Charge transfer with four strictly correlated electrons on 7 sites of a simple cubic lattice

A finite lattice model has four electrons, at most one per site. The sites are A (1,0,0), B (0,1,0), C (0,0,1), D (1,0,1), E (2,0,1), F (0,1,1), G (1,1,1). The softened Coulomb pair energy 500/√(r² + 4) is rounded to w = 224, 204, 189, 177, 167, 158 at squared distances r² = 1, 2, 3, 4, 5, 6. For 0 ≤ x ≤ 0.7 the mean occupations are ρ = A 0.3 + x, B 0.2 + x, C 1 − x, D 0.6, E 0.3, F 0.6, G 1 − x. A plan is a mixture of configurations (lists of occupied sites) with these means, and V(x) is the least mean repulsion of any plan.

The pair energies are
    B   C   D   E   F   G
A 204 204 224 204 189 204
B     204 189 158 224 204
C         224 177 224 204
D             224 204 224
E                 167 204
F                     224

Lower bounds. For a potential u on the sites, let c be the least of repulsion minus summed u over the 35 configurations. Averaging over a plan gives V(x) ≥ c + Σ u_i ρ_i(x), a line of slope u_A + u_B − u_C − u_G. Each u below is optimal at the stated x, and a configuration that attains c is in brackets.
1. At x = 0, u = (49, 14, 84, 104, 0, 69, 84) has c = 1269 − 306 = 963 (ACDF) and Σuρ = 289.3 − 105x, so V ≥ 1252.3 − 105x.
2. At x = 0.7, u = (73, 44, 63, 88, 0, 58, 73) has c = 1151 − 180 = 971 (ABCE) and Σuρ = 254.3 − 19x, so V ≥ 1225.3 − 19x.
3. Lines 1 and 2 cross at x ≈ 0.31, where u = (73, 49, 78, 98, 0, 74, 84) has c = 1224 − 284 = 940 (ABCG) and Σuρ = 296.9 − 40x, so V ≥ 1236.9 − 40x.
4. Lines 1 and 3 cross at x ≈ 0.24, where u = (49, 30, 78, 98, 0, 79, 84) has c = 1165 − 206 = 959 (ACEF) and Σuρ = 288.9 − 83x, so V ≥ 1247.9 − 83x.
5. Lines 2 and 3 cross at x ≈ 0.55, where u = (73, 44, 73, 98, 0, 64, 79) has c = 1224 − 269 = 955 (ABCG) and Σuρ = 279.9 − 35x, so V ≥ 1234.9 − 35x.
6. Lines 3 and 4 cross at x ≈ 0.26, where u = (68, 49, 78, 98, 0, 79, 84) has c = 1234 − 294 = 940 (ABDF) and Σuρ = 298.4 − 45x, so V ≥ 1238.4 − 45x.

Upper bounds. At both ends, and wherever the highest line changes, a plan attains it:
x = 0: 0.3 CEFG + 0.2 ACDG + 0.2 BCDG + 0.2 CDFG + 0.1 ACFG costs 0.3·1200 + 0.2·1284 + 0.2·1249 + 0.2·1304 + 0.1·1249 = 1252.3.
Lines 1 and 4, x = 4.4/22 = 0.2: 0.4 BCDG + 0.2 ACEF + 0.2 ADFG + 0.1 ACFG + 0.1 CEFG costs 0.4·1249 + 0.2·1165 + 0.2·1269 + 0.1·1249 + 0.1·1200 = 1231.3.
Lines 4 and 6, x = 9.5/38 = 0.25: 0.35 BCDG + 0.2 ACEF + 0.2 ADFG + 0.15 ACFG + 0.05 BCEG + 0.05 BDEF costs 0.35·1249 + 0.2·1165 + 0.2·1269 + 0.15·1249 + 0.05·1151 + 0.05·1166 = 1227.15.
Lines 6 and 3, x = 1.5/5 = 0.3: 0.3 BCDG + 0.2 ACEF + 0.2 ADFG + 0.1 ABDF + 0.1 ACFG + 0.1 BCEG costs 0.3·1249 + 0.2·1165 + 0.2·1269 + 0.1·1234 + 0.1·1249 + 0.1·1151 = 1224.9.
Lines 3 and 5, x = 2/5 = 0.4: 0.2 ABDF + 0.2 ACEF + 0.2 ADFG + 0.2 BCDG + 0.1 ABCG + 0.1 BCEG costs 0.2·1234 + 0.2·1165 + 0.2·1269 + 0.2·1249 + 0.1·1224 + 0.1·1151 = 1220.9.
Lines 5 and 2, x = 9.6/16 = 0.6: 0.4 ABDF + 0.2 ABDG + 0.2 ACEF + 0.1 ABCG + 0.1 BCEG costs 0.4·1234 + 0.2·1249 + 0.2·1165 + 0.1·1224 + 0.1·1151 = 1213.9.
x = 0.7: 0.4 ABDF + 0.2 ABDG + 0.1 ABCE + 0.1 ABCG + 0.1 ABEF + 0.1 ACEF costs 0.4·1234 + 0.2·1249 + 0.1·1151 + 0.1·1224 + 0.1·1146 + 0.1·1165 = 1212.
Mixing neighbouring plans attains it in between, so V is exact throughout. Its greatest sag below its end-to-end chord is 10.76, and relative to that the largest gap was 47% with 2 lines, 7.5% with 3, 7.1% with 4 and 2.1% with 5.

At a kink two potentials are optimal, so their difference stops a combination of counts n from fluctuating:
x | slope | in every optimal plan
0.2 | −105 → −83 | 8n(B) + 5n(F) − 3n(CD) = 2, and also n(BF) = 1
0.25 | −83 → −45 | n(AB) = 1
0.3 | −45 → −40 | n(A) − n(F) = 0
0.4 | −40 → −35 | n(ADE) − n(F) = 1
0.6 | −35 → −19 | 5n(CD) + 3n(FG) = 8
For any bias b between −83 and −45, V(x) − bx is least at x = 0.25.